Cutting heptazethrene into fragments: lower bounds in the Hubbard model

The molecule is C₂₈H₁₆, with the SMILES c1cc2cccc3c4cc5cc6cccc7cccc(c5cc4cc(c1)c23)c76. Its 28 carbons, numbered in that order, have one π orbital each, and the 34 bonds are 1–2–…–26, 1–26, 3–27, 7–27, 8–23, 10–21, 12–28, 16–28, 20–28 and 25–27. The Hamiltonian is H = −t Σ hᵢⱼ + U Σ nᵢ↑nᵢ↓, where hᵢⱼ = Σσ (c†ᵢσ cⱼσ + h.c.) hops along a bond. Here t = 1 and U = 2, so energies are in units of t.

We bound E₀, the lowest energy of this finite lattice model with 28 π electrons, using interacting pieces of at most six atoms.

Bounds are rounded outwards (lower ones down, upper ones up, after a tiny safety margin that can shift even round values), unless marked “about”. Gaps and percentages come from the printed numbers.

From above, the best determinant found, which breaks spin symmetry with |n↑ − n↓| up to 0.41, gives −25.514 and a matrix-product state of bond dimension 300 gives E₀ ≤ −27.153, with a hopping energy of −37.5. For a lower bound, put xᵢ = nᵢ − 1 and qᵢ = xᵢ²/2. Since Σxᵢ = 0, the on-site terms equal 2Σqᵢ. If H is cut into pieces, E₀ is at least the sum of their lowest eigenvalues, each taken over all electron numbers N and spins S (Anderson's bound).

Start with the hexagons. Each term is shared equally among those of the seven pieces that contain it. Like pieces share a row.

piece | how many | N, S | energy ≥
−(h₁₂ + h₁,₂₆ + h₂₃ + h₂₅,₂₆) − (1/2)(h₃,₂₇ + h₂₅,₂₇) + 2(q₁ + q₂ + q₂₆) + q₃ + q₂₅ + (2/3)q₂₇ | 4 | 6, 0 | −4.7841
−(h₇₈ + h₂₃,₂₄ + h₂₄,₂₅) − (1/2)(h₇,₂₇ + h₈,₂₃ + h₂₅,₂₇) + q₇ + q₈ + q₂₃ + q₂₅ + 2q₂₄ + (2/3)q₂₇ | 2 | 6, 0 | −4.6387
−(h₈₉ + h₉,₁₀ + h₂₁,₂₂ + h₂₂,₂₃) − (1/2)(h₈,₂₃ + h₁₀,₂₁) + q₈ + q₁₀ + q₂₁ + q₂₃ + 2(q₉ + q₂₂) | 1 | 6, 0 | −4.9636

So E₀ ≥ −4×4.7841 − 2×4.6387 − 4.9636 = −33.3774. The pieces' ground states disagree: ⟨h₇,₂₇⟩ is 0.98 in {7, 8, 23, 24, 25, 27} but 1.23 in {3, 4, 5, 6, 7, 27} (the symmetry-averaged trial state has 1.04). Moving a little of a term to the piece where it contributes the higher energy raises the sum.

The next table tunes the shares, then adds a free-electron piece that spans the whole graph (its minimum is −Σ|one-electron levels|), and then lets overlapping pieces trade terms Sᵢ·Sⱼ, xᵢxⱼ and longer hops that cancel in the sum.

pieces | how many | atoms in each | equal | tuned | free piece | trades | gap/hopping energy | seconds
bonds | 34 | 2 | −55.46 | −55.43 | −36.30 | −36.30 | 24% | 3.5
stars (an atom and its neighbours) | 28 | 3–4 | −33.99 | −31.16 | −30.97 | −30.74 | 9.6% | 5.3
connected triples | 52 | 3 | −37.97 | −36.11 | −32.55 | −32.49 | 14% | 14
hexagons | 7 | 6 | −33.38 | −33.31 | −31.01 | −30.81 | 9.8% | 9.9
connected sets of four | 92 | 4 | −38.43 | −30.72 | −30.59 | −29.72 | 6.8% | 52
bonds with all their neighbours | 34 | 4–6 | −34.03 | −30.30 | −30.19 | −28.61 | 3.9% | 63

For the bonds with all their neighbours, the three steps remove 54%, 2% and 23% of the equal shares' gap. The stars end above the hexagons, although the latter have up to six atoms. Without the free piece, the tuned bonds do worse than simply dropping U, which gives about −39.38.

Here is a whole certificate on the stars, with the shares from the column “free piece” rounded. Copies are images under the twofold symmetry of H. A piece's slack is its mean in the symmetry-averaged trial state less its bound.

piece | copies | N, S | energy ≥ | slack
−0.2(h₁₂ + h₂₃) + 0.1q₁ + 1.3q₂ | 2 | 3, 1/2 | −0.314 | 0.091
−0.6(h₁₂ + h₁,₂₆) + 1.8q₁ + 0.5q₂ + 0.6q₂₆ | 2 | 3, 1/2 | −1.143 | 0.145
−0.2(h₁,₂₆ + h₂₅,₂₆) + 0.1q₁ + 1.2q₂₆ | 2 | 3, 1/2 | −0.326 | 0.086
−0.5(h₂₃ + h₃₄) − 0.4h₃,₂₇ + 0.2q₂ + 2q₃ + 0.1q₄ | 2 | 4, 1 | −1.160 | 0.144
−0.2(h₃₄ + h₄₅) + 1.3q₄ + 0.1q₅ | 2 | 3, 1/2 | −0.314 | 0.087
−0.3(h₃,₂₇ + h₇,₂₇ + h₂₅,₂₇) + 2q₂₇ | 2 | tie, 2 to 6 electrons | −0.654 | 0.136
−0.6h₄₅ − 0.5h₅₆ + 0.6q₄ + 1.9q₅ + 0.2q₆ | 2 | 3, 1/2 | −1.035 | 0.126
−0.3(h₅₆ + h₆₇) + 1.5q₆ | 2 | tie, 2 to 4 electrons | −0.553 | 0.101
−0.4(h₆₇ + h₇₈ + h₇,₂₇) + 0.3q₆ + 2q₇ + 0.1q₂₇ | 2 | 4, 1 | −0.927 | 0.171
−0.3(h₇₈ + h₈,₂₃) − 0.5h₈₉ + 2q₈ + 0.7q₉ | 2 | tie, 3 to 5 electrons | −0.801 | 0.142
−0.2(h₈₉ + h₉,₁₀) + 0.1q₈ + 1.1q₉ | 2 | 3, 1/2 | −0.340 | 0.090
−0.4h₈,₂₃ − 0.5h₂₂,₂₃ − 0.7h₂₃,₂₄ − 0.1q₈ + 0.2q₂₂ + 2q₂₃ + q₂₄ | 2 | 3, 1/2 or 5, 1/2 | −1.313 | 0.188
0.2q₁₁ | 2 | 1, 1/2 | −0.001 | 0.035
−0.7h₁₁,₁₂ − 0.5h₁₂,₁₃ − 0.4h₁₂,₂₈ + 0.8q₁₁ + 2q₁₂ + 0.2q₁₃ − 0.1q₂₈ | 2 | 3, 1/2 or 5, 1/2 | −1.340 | 0.225
−0.2(h₁₂ + h₁,₂₆ + h₄₅ + h₅₆ + h₁₃,₁₄ + h₁₄,₁₅ + h₁₇,₁₈ + h₁₈,₁₉) − 0.3(h₂₃ + h₃₄ + h₃,₂₇ + h₆₇ + h₇₈ + h₇,₂₇ + h₈₉ + h₈,₂₃ + h₉,₁₀ + h₁₀,₁₁ + h₁₀,₂₁ + h₁₁,₁₂ + h₁₂,₁₃ + h₁₂,₂₈ + h₁₅,₁₆ + h₁₆,₁₇ + h₁₆,₂₈ + h₁₉,₂₀ + h₂₀,₂₁ + h₂₀,₂₈ + h₂₁,₂₂ + h₂₂,₂₃ + h₂₃,₂₄ + h₂₄,₂₅ + h₂₅,₂₆ + h₂₅,₂₇) | 1 | free | −10.756 | 0.509

So E₀ ≥ −2×0.314 − 2×1.143 − 2×0.326 − 2×1.160 − 2×0.314 − 2×0.654 − 2×1.035 − 2×0.553 − 2×0.927 − 2×0.801 − 2×0.340 − 2×1.313 − 2×0.001 − 2×1.340 − 10.756 = −31.198. The slacks of all copies add up to 4.043, which is this certificate's gap up to rounding, and 13% of that lies in the free piece. The best entry in the table of all the cuts gives −28.61 ≤ E₀ ≤ −27.153.